Inner projections for two particles in a one-dimensional trap, with van der Waals repulsion

Two particles in ℝ have H = ½(p₁² + p₂² + r₁² + r₂²) + V in oscillator units, with V = 30/r⁶ at distance r. E is the lowest level with odd relative parity (as for polarized fermions) and an unexcited centre of mass.

Bounds are rounded outwards (lower ones down, upper ones up). Gaps come from the printed numbers.

Write the state as f(r) times the free r exp(−r²/4). On f, H = 2 + K + V, and means ⟨…⟩ have the weight r² exp(−r²/2). Here Krᵏ = k rᵏ − k(k + 1) rᵏ⁻², so Kr = −2/r + r, Kr² = −6 + 2r² and Kr³ = −12r + 3r³. Its levels are 0, 2, 4, … ⟨Krᵏ⟩ = 0 and ⟨r⟩ = μ = 2√(2/π) ≈ 1.595769 give ⟨r⁻¹⟩ = (1/2)μ, ⟨r²⟩ = 3, ⟨r³⟩ = 4μ, ⟨r⁴⟩ = 15, ⟨r⁵⟩ = 24μ, ⟨r⁶⟩ = 105, ⟨r⁷⟩ = 192μ, ⟨r⁸⟩ = 945, ⟨r⁹⟩ = 1920μ, ⟨r¹⁰⟩ = 10395, ⟨r¹¹⟩ = 23040μ and ⟨r¹²⟩ = 135135.

Schwarz's inequality gives V ≥ |g⟩⟨g|/⟨g²/V⟩ for any g. Choosing g = (K − ε)f makes this weaker repulsion solvable: it lifts as many of K's levels above ε as the quadratic form G = ⟨fg⟩ + ⟨g²/V⟩ has negative directions. Try f = 1, with Kf = 0 and 1/V = r⁶/30:
⟨r⁶f²⟩ = ⟨r⁶⟩ = 105.
So G = (7/2)ε² − ε, negative from 0 to 0.286. Hence E − 2 ≥ 0.285.

At ε = 1.303, one level must be lifted:
f = 1 − 0.592r − 1.17r² + 0.101r³
g = 1.184/r + 5.717 − 1.032624r − 0.81549r² + 0.171397r³
⟨fg⟩ ≈ −5.83729
⟨g²/V⟩ ≈ 5.83353.
G ≈ −0.00376 < 0, so E − 2 ≥ 1.303. Bazley's projection on 1, 2, 4, 8 and 16 of K's eigenfunctions gives 0.285, 0.814, 1.328, 1.351 and 1.3862.

Building f from the first n of 1, r, r², …, with Rayleigh–Ritz in r², r³, r⁴, …, encloses E − 2. Gaps are relative to V's shift of this level, about 1.39.
n | lower | upper | gap | time
2 | 1.14 | 1.57 | 31% | 8 ms
3 | 1.21 | 1.47 | 19% | 9 ms
4 | 1.30 | 1.47 | 12% | 10 ms
6 | 1.379 | 1.408 | 2.1% | 20 ms
8 | 1.383 | 1.404 | 1.5% | 30 ms
12 | 1.3928 | 1.3960 | 0.23% | 60 ms
16 | 1.39441 | 1.39484 | 0.031% | 0.099 s
24 | 1.394617 | 1.394668 | 0.0037% | 0.22 s
So 3.394617 ≤ E ≤ 3.394668.